A wire network of eight cells at flux 1/4 per square

· · 1 2 3
4 5 6 7 ·
8 · · · ·

Equal digits mark the unit squares of one cell, and thin wires follow the cells' outlines. With f = 1/4 flux quanta per square, bound the lowest eigenvalue λ of (−i d/ds − a)², where a is the vector potential along a wire and junctions are Kirchhoff. In a superconductor, λ sets the Little–Parks shift of Tc.

Bounds are rounded outwards (lower ones down, upper ones up). Percentages come from the printed bounds.

From the picture's lower left corner, the junctions are at A(3, 3), B(4, 3), C(1, 2), D(2, 2), E(3, 2), F(4, 2), G(0, 1), H(1, 1), I(2, 1), J(3, 1). A ring of length P whose flux is δ from an integer costs at least (2πδ/P)². Share out each wire's kinetic energy among rings:

cells enclosed | wires | P | flux | level | share | share×level ≥
1 | AD AE DE | 4 | 1/4 | π²/64 | 1/5 | 0.030
3 | BF BF′ | 4 | 1/4 | π²/64 | 3/5 | 0.092
7 | EF EJ FJ | 4 | 1/4 | π²/64 | 1/5 | 0.030
8 | GH GH′ | 4 | 1/4 | π²/64 | 2/5 | 0.061
1, 2 | AB AD BF DE EF | 6 | 1/2 | π²/36 | 1/5 | 0.054
1, 6 | AD AE DI EJ IJ | 6 | 1/2 | π²/36 | 3/10 | 0.082
2, 3 | AB AE BF′ EF | 6 | 1/2 | π²/36 | 3/10 | 0.082
2, 7 | AB AE BF EJ FJ | 6 | 1/2 | π²/36 | 1/5 | 0.054
4, 5 | CD CG DI GH HI | 6 | 1/2 | π²/36 | 2/5 | 0.109
4, 8 | CG CH GH′ | 6 | 1/2 | π²/36 | 1/2 | 0.137
5, 6 | CD CH DE EJ HI IJ | 6 | 1/2 | π²/36 | 1/5 | 0.054
6, 7 | DE DI EF FJ IJ | 6 | 1/2 | π²/36 | 3/10 | 0.082
4, 5, 6 | CD CG DE EJ GH HI IJ | 8 | 3/4 | π²/256 | 1/10 | 0.003
1, 2, 3, 5, 6, 7 | AB AD BF′ CD CH FJ HI IJ | 12 | 3/2 | π²/144 | 1/10 | 0.006

No wire's shares may exceed 1 in all, and each wire collects share×level from every ring through it. The phase θ is for later.

wire | cells beside it | ℓ | θ = 2πf∫x dy | share used | cost per probability
AB | 2 | 1 | 0 | 4/5 | 0.054 + 0.082 + 0.054 + 0.006 = 0.196
AD | 1 | 2 | −π | 4/5 | 0.030 + 0.054 + 0.082 + 0.006 = 0.172
AE | 1, 2 | 1 | −3π/2 | 1 | 0.030 + 0.082 + 0.082 + 0.054 = 0.248
BF | 2, 3 | 1 | −2π | 1 | 0.092 + 0.054 + 0.054 = 0.200
BF′ | 3 | 3 | −5π/2 | 1 | 0.092 + 0.082 + 0.006 = 0.180
CD | 5 | 1 | 0 | 4/5 | 0.109 + 0.054 + 0.003 + 0.006 = 0.172
CG | 4 | 2 | 0 | 1 | 0.109 + 0.137 + 0.003 = 0.249
CH | 4, 5 | 1 | −π/2 | 4/5 | 0.137 + 0.054 + 0.006 = 0.197
DE | 1, 6 | 1 | 0 | 1 | 0.030 + 0.054 + 0.054 + 0.082 + 0.003 = 0.223
DI | 5, 6 | 1 | −π | 1 | 0.082 + 0.109 + 0.082 = 0.273
EF | 2, 7 | 1 | 0 | 1 | 0.030 + 0.054 + 0.082 + 0.082 = 0.248
EJ | 6, 7 | 1 | −3π/2 | 1 | 0.030 + 0.082 + 0.054 + 0.054 + 0.003 = 0.223
FJ | 7 | 2 | −2π | 4/5 | 0.030 + 0.054 + 0.082 + 0.006 = 0.172
GH | 4, 8 | 1 | 0 | 9/10 | 0.061 + 0.109 + 0.003 = 0.173
GH′ | 8 | 3 | π/2 | 9/10 | 0.061 + 0.137 = 0.198
HI | 5 | 1 | 0 | 4/5 | 0.109 + 0.054 + 0.003 + 0.006 = 0.172
IJ | 6 | 1 | 0 | 1 | 0.082 + 0.054 + 0.082 + 0.003 + 0.006 = 0.227

The cheapest wire bounds the whole, so λ ≥ 0.172, set by AD, CD, FJ and HI. From above, London's trial state has constant modulus. If its phase winds (0, 0, 0, 0, 0, 1, 0, 0) times around the cells, its loop currents 2πj obey Kirchhoff's equations, with lengths as resistances and winding − flux as the source:

4j₁ − j₂ − j₆ = −1/4
−j₁ + 4j₂ − j₃ − j₇ = −1/4
−j₂ + 4j₃ = −1/4
4j₄ − j₅ − j₈ = −1/4
−j₄ + 4j₅ − j₆ = −1/4
−j₁ − j₅ + 4j₆ − j₇ = 1 − 1/4
−j₂ − j₆ + 4j₇ = −1/4
−j₄ + 4j₈ = −1/4

Thus j ≈ (−0.0533, −0.1118, −0.0904, −0.0965, −0.0495, 0.1485, −0.0533, −0.0866), and Σj×(right side) ≈ 0.2467. Times 4π², over the total length 24, this gives λ ≤ 0.4059. The windings (0, 1, 0, 0, 0, 0, 0, 0) give the next-lowest value, 0.4292.

Solving on each wire gives an exact count. The levels below k² number Σ⌊kℓ/π⌋ plus the negative pivots of the Hermitian matrix with diagonal Σ cot kℓ and off-diagonals −Σexp(iθ)/sin kℓ.

Here every kℓ is below π, so only the pivots count.

k | pivots, A to J | count
0.5586 | 3.69, 2.13, 3.69, 3.83, 3.89, 0.847, 1.53, 1.04, 1.21, 0.0045 | 0
0.5587 | 3.69, 2.13, 3.69, 3.83, 3.89, 0.845, 1.53, 1.04, 1.20, −0.0038 | 1

The count gives 0.31203 ≤ λ ≤ 0.31215. The rings reach 55% of that upper bound, and London's exceeds it by 30%.

The three methods at this and other fields:

flux f | rings' bound, best shares | λ | London's bound | windings
1/16 | 0.0156 | 0.0272 to 0.0273 | 0.0275 | (0, 0, 0, 0, 0, 0, 0, 0)
1/8 | 0.0591 | 0.106 to 0.107 | 0.110 | (0, 0, 0, 0, 0, 0, 0, 0)
3/16 | 0.114 | 0.218 to 0.219 | 0.247 | (0, 0, 0, 0, 0, 0, 0, 0)
1/4 | 0.180 | 0.31203 to 0.31215 | 0.406 | (0, 0, 0, 0, 0, 1, 0, 0)
3/8 | 0.182 | 0.437 to 0.438 | 0.535 | (0, 1, 0, 1, 0, 1, 0, 0)
1/2 | 0.308 | 0.477 to 0.478 | 0.566 | (0, 1, 0, 1, 0, 1, 0, 0)